Bounds from closed walks for the Hubbard model of poly(vinylene methine)

An infinite chain of C3H3 units is modelled by one π orbital on each of the sites A, B, C (carbon). Each cell's bonds, with the far end's cell offset in brackets, are of two types:
  α: A–B, with t = 2.6
  β: B–C, C–A(1), with t = 2.2
Each site has two bonds.

  H = −Σ_bonds t T_ij + Σ_sites U d_i,

with T_ij = Σ_σ (c†_iσ c_jσ + h.c.), n_i = n_i↑ + n_i↓ and d_i = n_i↑ n_i↓. Here U = 6. Energies are in eV. There is n = 1 electron per site, and e is the ground-state energy per site. What do closed walks prove about e and ⟨d⟩?

Bounds are rounded outwards (lower ones down, upper ones up), and quadrature weights so that they add up to 1. Gaps come from the printed bounds, as does the percentage after “at least”, which is rounded down.

The Langer–Mattis bound. The lattice is bipartite, so averaging over particle–hole conjugation makes every ⟨n_iσ⟩ = ½. Then b_iσ = (2n_i,−σ − 1)c_iσ has {b, b†} = 1 and ⟨{c, b†}⟩ = 0, so c and b obey Pauli's principle as two orbitals would. Since d = (c†b + b†c)/4 + n_σ/2, H is quadratic in them apart from U/4 per site, and a level ε of the hopping matrix gives the block [[ε, 0.75], [0.75, 0]] for each spin. Filling the negative levels gives
  e ≥ 1.5 − avg √(ε² + 2.25),
where avg is the mean over that matrix's spectrum. The Fermi sea in a staggered magnetic field ±Δ has ⟨d_i⟩ = ¼ − m_i², m_i being its staggered shift of ⟨n_i↑⟩. With |U|m² ≥ 2Δm − Δ²/|U|,
  e ≤ 1.5 + Δ²/6 − avg √(ε² + Δ²).

At wave number k the levels solve ε³ − 16.44ε + 25.168 cos k = 0. Let w count the walks of j steps to each site, weighted by the product of their t. Then Σw², averaged over the start, is M_2j = avg ε^2j.
  From A (and likewise B), by j:
    1: 2.6 on B; 2.2 on C(−1). Σw² = 11.6.
    2: 11.6 on A; 5.72 on C; 4.84 on B(−1). Σw² = 190.704.
    3: 42.744 on B; 36.168 on C(−1); 12.584 on A(−1), A(1). Σw² ≈ 3451.9.
  From C, by j:
    1: 2.2 on B, A(1). Σw² = 9.68.
    2: 9.68 on C; 5.72 on A, B(1). Σw² = 159.1392.
    3: 36.168 on B, A(1); 12.584 on C(−1), C(1). Σw² ≈ 2933.0.
Carried on to j = 6, this gives M_2 = (2 × 11.6 + 9.68)/3 = 10.96, M_4 = (2 × 190.704 + 159.1392)/3 = 180.1824, M_6 ≈ 3278.9, M_8 ≈ 62583, M_10 ≈ 1228600 and M_12 ≈ 24570000. Numbers marked ≈ are rounded from exact fractions, which the later steps use.

In x = ε², the square root has negative even derivatives and positive odd ones. So Gauss's quadrature overestimates its mean, and Radau's, with an extra node at x = 0, underestimates it.
  One Gauss node, at M_2: e ≥ 1.5 − √(10.96 + 2.25) ≥ −2.1346.
  One Radau node, at M_4/M_2 = 16.44 with weight M_2²/M_4 = 2/3, and Δ = 1.8: 1.5 + 0.54 − (1/3) × 1.8 − (2/3)√(16.44 + 3.24) gives e ≤ −1.5174.
More nodes are zeros of the orthogonal polynomials P_(j+1) = εP_j − a_j P_(j−1), with a_j = 10.96, 5.48, ≈5.2732, ≈5.6868, 5.48, ≈5.0815. An equation with ≈ has rounded coefficients, and the nodes solve the exact one. Each sum is of weight × square root, and its bound is certified from unrounded values.
  Gauss, to M_6: x² − 21.713x + 57.795 ≈ 0 at 3.10603 and 18.60719; 0.49333 × 2.31431 + 0.50667 × 4.56697 ≈ 3.45567, so e ≥ −1.9557.
  Radau, to M_8, Δ = 1.6: x² − 27.4x + 151.29 ≈ 0 at 7.66635 and 19.73365; 0.20599 × 1.60000 + 0.39020 × 3.19787 + 0.40381 × 4.72162 ≈ 3.48403, so e ≤ −1.5573.
  Gauss, to M_10: x³ − 32.88x² + 270.27x − 316.71 ≈ 0 at 1.40017, 11.09788 and 20.38195; 0.33334 × 1.91054 + 0.33333 × 3.65348 + 0.33333 × 4.75730 ≈ 3.44042, so e ≥ −1.9405.
  Radau, to M_12, Δ = 1.6: x³ − 37.961x² + 409.51x − 1085.5 ≈ 0 at 3.94095, 13.27984 and 20.74070; 0.14589 × 1.60000 + 0.27132 × 2.54970 + 0.29443 × 3.97993 + 0.28836 × 4.82708 ≈ 3.48896, so e ≤ −1.5622.
Walks of 16 steps give −1.9385 ≤ e ≤ −1.5630, and of 24 or 32 steps give −1.9380 ≤ e ≤ −1.5631, in <0.1 s. By Radau's rule the lower formula is at most −1.9379.

Anderson's bound instead spreads one cell of H − μN over equivalent terms of an operator h on the sites A0 B0 C0 A1 B1 C1, numbered from 1, and takes its lowest level over all particle numbers. Sites are named by position, so B1 is site B of cell 1. The best weights, at μ = 3.03, round to
  h = −0.99 T_12 − 1.61 T_45 − 1.91 T_23 − 2.2 T_34 − 0.29 T_56 + 0.79 d_1 + 3.81 d_2 + 5.19 d_4 + 2.21 d_5 + 6.28 d_3 − 0.28 d_6 − 0.41 n_1 − 1.92 n_2 − 2.61 n_4 − 1.12 n_5 − 3.15 n_3 + 0.12 n_6.
With 0, 1, 2, … electrons the lowest levels are about 0.00, −5.89, −10.37, −12.67, −14.30, −14.693, −14.734, −14.732, −14.37, −12.77, −10.50, −6.04, −0.18. The proved minimum gives e ≥ [−14.7343 + 3.03 × 3]/3 ≥ −1.8815. A separate certificate, not shown, has less rounded coefficients, and its own minimum over all particle numbers gives −1.8814.
Below, U varies, and the best bounds' gap is relative to |upper bound|.
U | Langer–Mattis | cluster | upper bound | gap
1.5 | −2.6447 | −2.7560 | −2.5943 | 1.9%
3 | −2.3693 | −2.4303 | −2.2241 | 6.5%
6 | −1.9380 | −1.8814 | −1.5631 | 20%
12 | −1.3761 | −1.1808 | −0.8785 | 34%
24 | −0.8291 | −0.6367 | −0.4522 | 41%
The cluster is better at U = 6, 12 and 24. At large U the two formulas tend to −21.92/|U| and −10.96/|U|.

At U = 6, a matrix-product state of bond dimension 100 improves the upper bound to −1.7598, so at least 52% of the gap between the two 32-step bounds lies on the upper side. Thus −1.8814 ≤ e ≤ −1.7598 eV. The lower bound comes from the separate certificate for the cluster. Since e is concave in U with slope ⟨d⟩, the chord to U = 12 gives ⟨d⟩ ≥ (−1.1808 + 1.7598)/6 ≥ 0.096, and that to U = 1.5 gives ⟨d⟩ ≤ (−1.7598 + 2.6447)/4.5 ≤ 0.197. Uncertified, the lower formula's slope is 0.123, and the best trial state has 0.150.